Delsarte–Yudin bounds for 89 pure states on ℂP⁶ with the inverse-cube repulsion 1/r³

N = 89 pure states of a system with 7 levels act as classical particles. Unit vectors x and y have the distance r = √(1 − |⟨x,y⟩|²). The energy E sums 1/r³ over all 3916 pairs, and E₀ is its minimum.

Bounds are rounded outwards (lower ones down, upper ones up). Gaps come from the printed bounds, and shares of the gap are rounded so that they add up.

With t = |⟨x,y⟩|², a pair has f(t) = 1/(1 − t)^(3/2). The zonal polynomials of ℂP⁶ are P₁ = (7t − 1)/6, P₂ = (36t² − 16t + 1)/21, P₃ = (165t³ − 135t² + 27t − 1)/56, P₄ = (715t⁴ − 880t³ + 330t² − 40t + 1)/126, … By the addition theorem, each structure factor S_k = 1 + (2/89) Σ_pairs P_k(t) is a sum of squares. For h = Σ c_k P_k,
E = 3960.5 c₀ − 44.5 h(1) + Σ_pairs (f − h) + 44.5 Σ_(k≥1) c_k S_k,
so E₀ ≥ 3960.5 c₀ − 44.5 h(1) if h ≤ f and c₁, c₂, … ≥ 0.

Where should h touch f? The uniform moments are ⟨t^j⟩ = 1/7, 1/28, 1/84, … If S₁ to S_m vanished, a particle's 88 partners would have Σ t^j = 89⟨t^j⟩ − 1 = 82/7, 61/28, 5/84, … up to j = m. Rule m, the Gauss or Radau quadrature for these sums, puts w partners at each root t of a polynomial. As f's derivatives are nonnegative, its Hermite interpolant there is an h ≤ f. Each has c_k ≥ 0, and proves E₀ ≥ 44.5 Σ w f. The last column is the rule's own 1 + Σ w P_(m+1)(t), which no real configuration can make negative. All entries are calculated from the unrounded t and w.
m | polynomial | t (w) | f(t) | lower bound | S_(m+1)
1 | 308t − 41 | 0.133 (88) | 1.239 | 4851.7 | −1.1
2 | t(328t − 61) | 0 (25.01), 0.186 (62.99) | 1.000, 1.362 | 4929.50 | 1.0
At m = 3, 1440t² + 536t − 107 has a root outside (0, 1). Rule 2 has S₄ = 1.3, S₅ = 0.77, S₆ = 1.1, S₇ = 0.97, S₈ = 1.0, and nothing negative up to k = 14, so by duality those degrees add nothing.

For an explicit h of degree 2, round the nodes to 0, 0.2, 0.2 (doubled where h is tangent). Calculated unrounded and shown to 5 decimals, f's divided differences are
order 0: 1, 1.39754, 1.39754
order 1: 1.98771, 2.62039
order 2: 3.1634
h = 1 + 1.98771t + 3.1634t(t − 0.2)
= 1 + 1.35503t + 3.1634t²
= 1.30655 + 2.36656 P₁ + 1.84532 P₂.
Here f − h = t(t − 0.2)² f⁽³⁾(ξ)/6 ≥ 0, h(1) = 5.51843 and E₀ ≥ 4929.0.

The best of 425 numerical descents has, numerically, 89 inequivalent sites, with t from 2×10⁻⁶ to 0.290. Its verified energy gives 4929.50 ≤ E₀ ≤ 4936.60. Random positions average 5221.3, so the correlation energy (the amount that the upper bound saves) is 284.7. Relative to the correlation energy, the gap is 30% at degree 1 and 2.5% at 2.

Of the remaining gap of 7.10, Σ (f − h) supplies 95.6% (all shares are uncertified, and from unrounded values). Here the trial's pairs are assigned to the relaxed optimum's nearest shell in t:
r | partners, relaxed | partners, trial | share of gap
0.902 | 63.0 | 56.85 | 53.9%
1.000 | 25.0 | 31.15 | 41.7%
The S_k supply 4.4%. Forbidding P_k at degree 2 adds the last column to the relative gap. A 0 means zero within the solvers' tolerance.
k | c_k | relaxed S_k | trial S_k | share of gap | loss
1 | 2.34 | 0 | 4.4×10⁻⁵ | 0.1% | 356%
2 | 1.77 | 0 | 0.0039 | 4.3% | 27%

No slack term can exceed the gap, so a ground state has every r ≥ 0.44 (by interval bounds on the last f − h; the trial's least is 0.842) and S₁ ≤ 7.10/(44.5c₁) ≤ 0.069.